Handy–Bessis bounds for the potential 3/r + r⁶ (three dimensions, ℓ = 0)

A particle in three dimensions has H = p² + V(r), with V = 3/r + r⁶ and ħ = 2m = 1. Its angular momentum is ℓ = 0. Bound the lowest level of this sector, E₀.

Bounds, including derived ones, are rounded outwards (lower ones down, upper ones up). Widths come from the printed numbers.

The reduced radial function u obeys −u″ + Uu = Eu, with U = V, and vanishes at the origin like r. The lowest state has no node, so μₜ = ∫rᵗ Gu dr, with G = r, are the moments of a positive measure. For a test function Gh, (H − E)Gh = GR with
  R = −h″ − 2r⁻¹h′ + (r⁶ + 3r⁻¹ − E)h.
At E = E₀, ∫GRu dr = 0. Taking h = rᵗ gives
  μₜ₊₆ − Eμₜ + 3μₜ₋₁ − t(t + 1)μₜ₋₂ = 0
With μ₀ = 1, in terms of E, μ₁, μ₋₁, μ₂ and μ₃,
  μ₆ = E − 3μ₋₁
  μ₇ = −3 + Eμ₁ + 2μ₋₁
  μ₈ = 6 − 3μ₁ + Eμ₂
  μ₉ = 12μ₁ − 3μ₂ + Eμ₃

Their Hankel matrix must be positive, also when weighted by r⁻¹. For instance,
  μ₄μ₆ − μ₅² = Eμ₄ − 3μ₄μ₋₁ − μ₅² ≥ 0
  μ₅μ₇ − μ₆² = −E² − 3μ₅ + 6Eμ₋₁ + Eμ₁μ₅ + 2μ₅μ₋₁ − 9μ₋₁² ≥ 0
Where that fails, some h has R > 0, which the integral above forbids at E₀. At E = 5.7,
  h = r² − 4r + 4.1
  h′ = 2r − 4
  h″ = 2
  R = r⁸ − 4r⁷ + 4.1r⁶ − 5.7r² + 25.8r − 41.37 + 20.3r⁻¹
R is positive for r > 0, with minimum 0.11 at r ≈ 1.03. As h > 0 too, the local energy E + R/h exceeds E, and E₀ > 5.7 (Barta).
At E = 11,
  h = r⁴ − 6.5r³ + 14r² − 10r + 0.1
  h′ = 4r³ − 19.5r² + 28r − 10
  h″ = 12r² − 39r + 28
  R = r¹⁰ − 6.5r⁹ + 14r⁸ − 10r⁷ + 0.1r⁶ − 11r⁴ + 74.5r³ − 193.5r² + 230r − 115.1 + 20.3r⁻¹
R is positive for r > 0, with minimum 0.62 at r ≈ 0.466. Here h changes sign at r ≈ 0.0101 and 1.73. Kept only where h < 0, so that hR < 0, the test function is a trial state of energy below E, so E₀ < 11.
The table has the best bounds found as more moments are used, each with an exactly checked h. Diagonalization guides the search for E. The interval's width is relative to the first excitation energy in this sector, E₁ − E₀ ≈ 11.3.

moments up to | matrix size | E₀ | width | seconds
r⁶ | 4 | ≥ 3.8 | — | 0.02
r⁸ | 5 | ≥ 5.9 | — | 0.03
r¹⁰ | 6 | [7.5, 10.4] | 0.26 | 0.03
r¹² | 7 | [8.24, 8.87] | 0.056 | 0.04
r¹⁴ | 8 | [8.543, 8.70] | 0.014 | 0.06
r¹⁶ | 9 | [8.559, 8.595] | 0.0032 | 0.06
r²⁰ | 11 | [8.5851, 8.58712] | 1.8×10⁻⁴ | 0.1
r²⁴ | 13 | [8.58670, 8.586787] | 7.7×10⁻⁶ | 0.2
r²⁸ | 15 | [8.5867566, 8.5867607] | 3.6×10⁻⁷ | 0.2
r³² | 17 | [8.5867583, 8.5867586] | 2.7×10⁻⁸ | 0.3

With moments up to r¹²: without the matrix weighted by r⁻¹, only E₀ ≥ −1.3 is found. Any positive factor may multiply both the measure and the test function, which changes the recursion. With moments up to r¹², and factors scaled to the diagonalized state's size:

factor | E₀ | width
exp(−0.7r) | [8.0, 8.73] | 0.065
exp(−2r) | [8.31, 9.3] | 0.088
exp(−4r) | [7.7, 9.3] | 0.14
exp(−0.3r²) | [8.27, 8.68] | 0.036
exp(−r²) | [8.537, 8.82] | 0.025
exp(−2r²) | [8.38, 8.75] | 0.033

With the factor exp(−r²),
  R = −h″ + (4r − 2r⁻¹)h′ + (r⁶ − 4r² + 6 + 3r⁻¹ − E)h
  μₜ₊₆ − 4μₜ₊₂ + [2(2t + 3) − E]μₜ + 3μₜ₋₁ − t(t + 1)μₜ₋₂ = 0
At E = 8.52,
  h = r⁶ − 4.5r⁵ + 7r⁴ − 5.6r³ + 2.88r² + 0.67r + 0.94
  h′ = 6r⁵ − 22.5r⁴ + 28r³ − 16.8r² + 5.76r + 0.67
  h″ = 30r⁴ − 90r³ + 84r² − 33.6r + 5.76
  R = r¹² − 4.5r¹¹ + 7r¹⁰ − 5.6r⁹ − 1.12r⁸ + 18.67r⁷ − 5.58r⁶ − 53.26r⁵ + 27.34r⁴ + 100.232r³ − 144.7776r² + 76.8316r − 17.6388 + 1.48r⁻¹
R is positive for r > 0, with minimum 0.019 at r ≈ 0.731. Also h > 0, so E₀ > 8.52.
At E = 8.9,
  h = r⁶ + 500r⁴ − 700r³ + 220r² − 720r − 400
  h′ = 6r⁵ + 2000r³ − 2100r² + 440r − 720
  h″ = 30r⁴ + 6000r² − 4200r + 440
  R = r¹² + 500r¹⁰ − 700r⁹ + 216r⁸ − 720r⁷ − 2378.9r⁶ + 2803r⁵ + 5628r⁴ − 1990r³ − 9378r² + 8268r − 2320 + 240r⁻¹
R is positive for r > 0, with minimum 9.8 at r ≈ 0.742. Here h changes sign at r ≈ 1.75, so E₀ < 8.9.

moments up to | E₀ with this factor | width | seconds
r⁶ | ≥ 5.6 | — | 0.02
r⁸ | [7.3, 11.1] | 0.34 | 0.03
r¹⁰ | [7.8, 8.88] | 0.096 | 0.05
r¹² | [8.537, 8.82] | 0.025 | 0.06
r¹⁴ | [8.549, 8.608] | 0.0052 | 0.07
r¹⁶ | [8.578, 8.592] | 0.0012 | 0.08
r²⁰ | [8.58627, 8.58686] | 5.2×10⁻⁵ | 0.1
r²⁴ | [8.586748, 8.586770] | 1.9×10⁻⁶ | 0.2
r²⁸ | [8.5867582, 8.5867592] | 8.8×10⁻⁸ | 0.3

Together, these bounds put E₀ in [8.5867583, 8.5867586].

Let E* be the lowest level for ℓ = 1. With test functions r² exp(−r²) h,
  R = −h″ + (4r − 4r⁻¹)h′ + (r⁶ − 4r² + 10 + 3r⁻¹ − E)h
  μₜ₊₆ − 4μₜ₊₂ + [2(2t + 5) − E]μₜ + 3μₜ₋₁ − t(t + 3)μₜ₋₂ = 0
  μ₆ = −10 + E − 3μ₋₁ + 4μ₂
  μ₇ = −3 − 14μ₁ + Eμ₁ + 4μ₋₁ + 4μ₃
  μ₈ = 10 − 3μ₁ − 18μ₂ + Eμ₂ + 4μ₄
At E = 11,
  h = r⁴ − 5r³ + 7r² − 2.6r + 2.5
  h′ = 4r³ − 15r² + 14r − 2.6
  h″ = 12r² − 30r + 14
  R = r¹⁰ − 5r⁹ + 7r⁸ − 2.6r⁷ − 1.5r⁶ + 20r⁵ − 13r⁴ − 41.6r³ − 4r² + 103.2r − 80.3 + 17.9r⁻¹
R is positive for r > 0, with minimum 0.31 at r ≈ 1.19. Also h > 0, so E* > 11.
At E = 12.6,
  h = r⁴ + 20r³ − 20r² − 22r − 20
  h′ = 4r³ + 60r² − 40r − 22
  h″ = 12r² + 120r − 40
  R = r¹⁰ + 20r⁹ − 20r⁸ − 22r⁷ − 24r⁶ − 80r⁵ + 93.4r⁴ + 279r³ + 4r² − 450.8r + 186 + 28r⁻¹
R is positive for r > 0, with minimum 6.2 at r ≈ 0.819. Here h changes sign at r ≈ 1.78, so E* < 12.6.
Moments up to r²⁸ put E* in [11.7988512, 11.7988520], and E* − E₀ in [3.2120926, 3.2120937].